A particle in a convex quadrilateral

The vertices are A(0, 0), B(3, 0), C(3, 2) and D(0, 1). Bound the lowest eigenvalue λ of the continuum −∇² with hard walls.

Bounds are rounded outwards (lower ones down, upper ones up), and mean energies are rounded up. Gaps come from the printed bounds.

Each side has a linear function d that vanishes on it, and a point's distance from it is d/|∇d|.

side | function | length | value at (2, 1) | length/distance
AB | d₁ = y | 3 | 1 | 3
BC | d₂ = 3 − x | 2 | 1 | 2
CD | d₃ = x + 3 − 3y | √10 | 2 | 5
DA | d₄ = x | 1 | 2 | 1/2

The area is S = 4.5, the perimeter P = 9.1623, and the last column adds up to Q = 10.500. As 3d₁ + d₂ + d₃ = 6, the inradius is R ≤ 6/(3 + 1 + √10) ≤ 0.8378. With j = 2.4048255… the first zero of J₀, the classical inequalities for convex regions give:

name | inequality | bound
Hersch | λ ≥ (π/2R)² | 3.515
Makai | λ ≥ (πP/4S)² | 2.557
Faber–Krahn | λ ≥ πj²/S | 4.037
Pólya–Szegő | λ ≤ j²Q/2S | 6.748
Pólya | λ ≤ (πP/2S)² | 10.23

Next, |∇ψ|² = (6/35)(∂xψ − 2∂yψ)² + (1/40)(∂xψ + 3∂yψ)² + (5/56)(3∂xψ + ∂yψ)². The longest chords in these directions are (6/7)×(1, −2) (between B and (15/7, 12/7)), (2/3)×(1, 3) (between C and (7/3, 0)) and 1×(3, 1) (between D and C). On a chord t×v, the squared derivative along v costs at least π²/t², so λ ≥ π²(7/30 + 9/160 + 5/56) ≥ 3.739.

Barta's bound is the infimum of −∇²φ/φ for a positive φ. With φ = d₁ d₂ d₃^0.9 d₄^0.5 that ratio is

0.9/d₃² + 0.25/d₄² + 5.4/(d₁d₃) + 1.8/(d₂d₃) + 1/(d₂d₄) − 0.9/(d₃d₄).

Exact Bernstein coefficients on 16 triangles show it to be at least 3.76. At (2.1, 0.7), where d = (0.7, 0.9, 3, 2.1), it is 3.781. This bound is below Faber–Krahn's.

Crouzeix–Raviart elements prove λ₂ ≥ 9.26, so Temple's bound is mean − variance/(9.26 − mean). The trial states are d₁d₂d₃d₄ times a polynomial. The mean energy and variance below belong to the polynomial that is best for Temple, and Rayleigh's upper bound has its own.

degree | terms | mean | variance | Temple | Rayleigh | gap/Rayleigh | time
0 | 1 | 5.628 | 6.118 | 3.943 | 5.628 | 30% | 7 ms
1 | 3 | 5.636 | 5.399 | 4.146 | 5.610 | 26% | 8 ms
2 | 6 | 5.4913 | 0.175 | 5.444 | 5.491 | 0.86% | 10 ms
4 | 15 | 5.51314 | 0.1202 | 5.4810 | 5.4862 | 0.095% | 10 ms
6 | 28 | 5.5227 | 0.1466 | 5.4834 | 5.4861 | 0.049% | 20 ms
8 | 45 | 5.5061 | 0.0817 | 5.4843 | 5.4861 | 0.033% | 40 ms

Lehmann–Goerisch with 351 quintic finite-element functions gives 5.486025 ≤ λ ≤ 5.486026. At D, with 108.4°, ψ grows as r^1.66, but these polynomials as r².